A ladder of bounds on the lowest ¹A₁′, ³E′ and ¹E′ levels of two electrons on six charges 3/2 (triangle with its midpoints, R = 1.5 bohr)

Two electrons move in the continuum around fixed point charges: X(1), X(2) and X(3) form an equilateral triangle of side 2R, and X(4), X(5) and X(6) are the midpoints of the sides opposite them, in that order, where R = 1.5. In atomic units Ĥ = h₁ + h₂ + 1/r₁₂, with h = −∇²/2 − (3/2)/r_X(1) − (3/2)/r_X(2) − (3/2)/r_X(3) − (3/2)/r_X(4) − (3/2)/r_X(5) − (3/2)/r_X(6). Energies omit the Coulomb energy among the centres, 9·(9/4)/1.5 + 3·(9/4)/2.598 + 3·(9/4)/3 ≈ 18.348. The point group is D3h, with X(1) at (1.73, 0, 0) and X(4) at (−0.87, 0, 0) and the others placed by symmetry. In each of the sectors ¹A₁′ (totally symmetric), ³E′ (transforming like x) and ¹E′, the levels are E₀ ≤ E₁ ≤ …, with each multiplet counted once. Enclose E₀.

Bounds are rounded outwards (lower ones and ρ down, upper ones up). Percentage gaps come from the printed numbers.

The simplest bound unites the centres. With the hydrogen-like g_A = −∇²/2 − 9/r_A, h = (1/6)g_X(1) + (1/6)g_X(2) + (1/6)g_X(3) + (1/6)g_X(4) + (1/6)g_X(5) + (1/6)g_X(6), so dropping the repulsion and filling each g's shells gives at least −81 for singlets (1s²) and −50.625 for triplets (1s 2s). The states of h below −2.06 are counted by the eigenvalues above 1 of its Birman–Schwinger kernel. Expanding that in 1224 Sturmians, with a bound on the rest, shows that eigenvalue number 24 is at most 0.961, so there are only 23: 5×a₁′ + 5×e′ + 3×a₂″ + 2×e″ + a₂′. Gaussian orbitals |i⟩ approximate those, and e″ + 2×e′ + 2×a₁′ + a₂′ more allow for correlation. Bounds on their residuals prove h ≥ Σ eᵢ|i⟩⟨i| − 2.06(1 − P), where P projects on all 32. These are the main ones used below, with their radius about the centre of charge, their mean inverse distance from each kind of centre (which shows where they sit) and their e:

orbital | √⟨r²⟩ | ⟨1/r_X(1)⟩ | ⟨1/r_X(4)⟩ | e
1a₁′ | 1.06 | 0.60 | 1.08 | −6.237
1e′ | 1.39 | 0.66 | 0.93 | −5.173
2e′ | 1.70 | 0.73 | 0.78 | −4.123
2a₁′ | 1.84 | 0.79 | 0.65 | −4.101

¹A₁′ has 7·8/2 (a₁′⊗a₁′) + 7·8/2 (e′⊗e′) + 3·4/2 (a₂″⊗a₂″) + 3·4/2 (e″⊗e″) + 2·3/2 (a₂′⊗a₂′) = 71 configurations. ³E′ has 7·7 (a₁′⊗e′) + 7·6/2 (e′⊗e′) + 7·2 (e′⊗a₂′) + 3·3 (a₂″⊗e″) + 3·2/2 (e″⊗e″) = 96 configurations. ¹E′ has 7·7 (a₁′⊗e′) + 7·8/2 (e′⊗e′) + 7·2 (e′⊗a₂′) + 3·3 (a₂″⊗e″) + 3·4/2 (e″⊗e″) = 106 configurations. Without repulsion a configuration has its bare energy, the sum of its e. A state with an electron outside P is only known to lie above −6.237 − 2.06 = −8.297, a ceiling on every bound from these orbitals. Bazley's projection restores part of the repulsion: by Cauchy–Schwarz, 1/r₁₂ is at least the operator that is (Q r₁₂ Q)⁻¹ on a set Q of configurations and 0 elsewhere, so that replacement lowers every level.

Alone in Q, a configuration is lifted by 1/⟨r₁₂⟩, which is less than its true ⟨1/r₁₂⟩, while the others stay at their bare energies. The lowest few are:

sector | configuration | bare | ⟨r₁₂⟩ | bare + 1/⟨r₁₂⟩ | ⟨1/r₁₂⟩
¹A₁′ | (1a₁′)² | −6.237 − 6.237 = −12.474 | 1.373 | −11.75 | 0.941
¹A₁′ | (1e′)² | −5.173 − 5.173 = −10.346 | 1.749 | −9.77 | 0.841
¹A₁′ | 1a₁′ 2a₁′ | −6.237 − 4.101 = −10.338 | 1.924 | −9.82 | 0.725
¹A₁′ | 1e′ 2e′ | −5.173 − 4.123 = −9.296 | 1.557 | −8.65 | 0.944
³E′ | 1a₁′ 1e′ | −6.237 − 5.173 = −11.410 | 1.889 | −10.88 | 0.602
³E′ | 1a₁′ 2e′ | −6.237 − 4.123 = −10.360 | 1.893 | −9.83 | 0.606
³E′ | 1e′ 2e′ | −5.173 − 4.123 = −9.296 | 2.056 | −8.81 | 0.575
³E′ | 1e′ 2a₁′ | −5.173 − 4.101 = −9.274 | 2.284 | −8.84 | 0.535
¹E′ | 1a₁′ 1e′ | −6.237 − 5.173 = −11.410 | 1.337 | −10.66 | 0.983
¹E′ | 1a₁′ 2e′ | −6.237 − 4.123 = −10.360 | 1.828 | −9.81 | 0.748
¹E′ | (1e′)² | −5.173 − 5.173 = −10.346 | 1.807 | −9.79 | 0.727
¹E′ | 1e′ 2e′ | −5.173 − 4.123 = −9.296 | 1.986 | −8.79 | 0.733

With Q made of all configurations of the lowest orbitals (37 s in all), each sector's first two levels are bounded as follows:

orbitals | size of Q in ¹A₁′ | E₀ ≥ | E₁ ≥ | size of Q in ³E′ | E₀ ≥ | E₁ ≥ | size of Q in ¹E′ | E₀ ≥ | E₁ ≥
1 | 1 | −11.746 | −10.346 | 0 | −11.410 | −10.360 | 0 | −11.410 | −10.360
3 | 2 | −11.712 | −10.338 | 1 | −10.881 | −10.360 | 2 | −10.662 | −10.360
5 | 4 | −11.707 | −10.338 | 3 | −10.871 | −9.827 | 5 | −10.629 | −9.906
6 | 6 | −11.684 | −9.803 | 5 | −10.858 | −9.822 | 7 | −10.627 | −9.896
9 | 8 | −11.679 | −9.802 | 6 | −10.857 | −9.822 | 9 | −10.623 | −9.895
13 | 18 | −11.667 | −9.783 | 16 | −10.846 | −9.813 | 20 | −10.598 | −9.887
23 | 40 | −11.661 | −9.767 | 47 | −10.843 | −9.799 | 54 | −10.592 | −9.882
28 | 55 | −11.653 | −9.755 | 69 | −10.839 | −9.796 | 78 | −10.577 | −9.877
32 | 71 | −11.646 | −9.748 | 96 | −10.835 | −9.786 | 106 | −10.569 | −9.874

For a normalized ψ of K symmetrized correlated Gaussians, λ = ⟨Ĥ⟩ is an upper bound and r = (Ĥ − λ)ψ is the residual. If λ < ρ ≤ E₁, then (Ĥ − E₀)(Ĥ − ρ) ≥ 0, which gives Temple's E₀ ≥ λ − ‖r‖²/(ρ − λ). Even with half its kinetic energy, h is certified to stay above −7.8. So with T the electrons' kinetic energy and any s > 0, Ĥ + c ≥ (T + s)/2 for c = 15.6 + s/2. Dividing the product by Ĥ + c discounts the residual's short wavelengths, and gives the weighted bound E₀ ≥ λ − μ(ρ + c)/(ρ − λ) for a certified μ ≥ 2⟨r|(T + s)⁻¹|r⟩. Both norms are rounded up far enough to cover the rounding of λ.

¹A₁′ has ρ = −9.748, s = 2 and c = 16.6:

K | λ | ‖r‖² | μ | Temple's bound | weighted bound | seconds
2 | −11.519 | 3.73 | 0.188 | −13.63 | −12.247 | 0.2
4 | −11.574 | 2.72 | 0.0853 | −13.07 | −11.895 | 0.4
8 | −11.601 | 1.98 | 0.0300 | −12.67 | −11.712 | 0.8
16 | −11.6111 | 1.11 | 0.00805 | −12.207 | −11.6408 | 2.1
32 | −11.61393 | 0.554 | 0.00141 | −11.911 | −11.61911 | 6.0
64 | −11.614418 | 0.200 | 0.000199 | −11.722 | −11.615149 | 21
128 | −11.6144816 | 0.0903 | 2.20×10⁻⁵ | −11.6629 | −11.6145624 | 97

In the last row ρ − λ = 1.8664816, so the weighted bound subtracts 2.20×10⁻⁵·6.852/1.8664816 ≤ 0.0000808.

³E′ has ρ = −9.786, s = 2 and c = 16.6:

K | λ | ‖r‖² | μ | Temple's bound | weighted bound | seconds
2 | −10.624 | 4.21 | 0.332 | −15.65 | −13.324 | 0.2
4 | −10.746 | 3.60 | 0.148 | −14.50 | −11.797 | 0.5
8 | −10.795 | 2.71 | 0.0620 | −13.49 | −11.214 | 1.1
16 | −10.817 | 1.50 | 0.0178 | −12.28 | −10.935 | 2.6
32 | −10.8240 | 0.780 | 0.00426 | −11.576 | −10.8520 | 7.2
64 | −10.82547 | 0.400 | 0.000693 | −11.211 | −10.83002 | 26
128 | −10.825702 | 0.160 | 0.000112 | −10.980 | −10.826437 | 91

In the last row ρ − λ = 1.039702, so the weighted bound subtracts 0.000112·6.814/1.039702 ≤ 0.000735.

¹E′ has ρ = −9.874, s = 2 and c = 16.6:

K | λ | ‖r‖² | μ | Temple's bound | weighted bound | seconds
2 | −10.306 | 3.93 | 0.330 | −19.41 | −15.444 | 0.2
4 | −10.417 | 3.67 | 0.190 | −17.18 | −12.771 | 0.4
8 | −10.479 | 2.75 | 0.0870 | −15.03 | −11.447 | 1.1
16 | −10.512 | 1.77 | 0.0301 | −13.29 | −10.830 | 2.4
32 | −10.5238 | 1.09 | 0.00779 | −12.21 | −10.6045 | 7.7
64 | −10.5265 | 0.423 | 0.00126 | −11.175 | −10.5395 | 26
128 | −10.52702 | 0.224 | 0.000193 | −10.871 | −10.52901 | 94

In the last row ρ − λ = 0.65302, so the weighted bound subtracts 0.000193·6.726/0.65302 ≤ 0.00199.

Here are the lower bounds together. In brackets is each one's gap to the best upper bound, relative to the ionization energy (the ion's ground energy, from a separate trial function, less this level's upper bound: −6.236 + 11.614 = 5.378 for ¹A₁′, −6.236 + 10.825 = 4.589 for ³E′, −6.236 + 10.527 = 4.291 for ¹E′).

method | ¹A₁′ | ³E′ | ¹E′
united centres | −81 (1290%) | −50.625 (867%) | −81 (1642%)
bare | −12.474 (16%) | −11.410 (13%) | −11.410 (21%)
Bazley, one configuration | −11.746 (2.4%) | −10.881 (1.2%) | −10.662 (3.1%)
Bazley, 32 orbitals | −11.646 (0.59%) | −10.835 (0.20%) | −10.569 (0.98%)
Temple | −11.6629 (0.90%) | −10.980 (3.4%) | −10.871 (8.0%)
weighted | −11.6145624 (0.0015%) | −10.826437 (0.016%) | −10.52901 (0.046%)
E₀ ∈ | [−11.6145624, −11.6144816] | [−10.826437, −10.825702] | [−10.52901, −10.52702]

³E′ − ¹A₁′ is in [0.7880446, 0.7888604], and the first row whose bound on ³E′ proves that order is "bare". ¹E′ − ¹A₁′ is in [1.0854716, 1.0875424], and the first row whose bound on ¹E′ proves that order is "bare". Adding at least 18.348 for the centres puts ¹A₁′ above 6.733, at least 8.983 above separated centres with one 1s electron on a charge 3/2 and one 1s electron on another charge 3/2 (−9/8 − 9/8 = −2.25). Adding at least 18.348 for the centres puts ³E′ above 7.521, at least 9.771 above separated centres with one 1s electron on a charge 3/2 and one 1s electron on another charge 3/2. The lowest triplet is ³E′, as the same methods give ³A₁′ ≥ −9.810, ³A₂′ ≥ −9.764, ³A₂″ ≥ −9.632 and at least −8.819 in every other sector. The last trial functions have these means, which are not bounds (Σ runs over the electrons, and equivalent centres are averaged):

state | kinetic energy | r₁₂ | 1/r₁₂ | Σ1/r_X(1) | Σ1/r_X(4)
¹A₁′ | 2.473 | 1.58 | 0.786 | 1.224 | 2.081
³E′ | 3.145 | 2.00 | 0.563 | 1.286 | 1.944
¹E′ | 3.021 | 1.59 | 0.790 | 1.304 | 1.883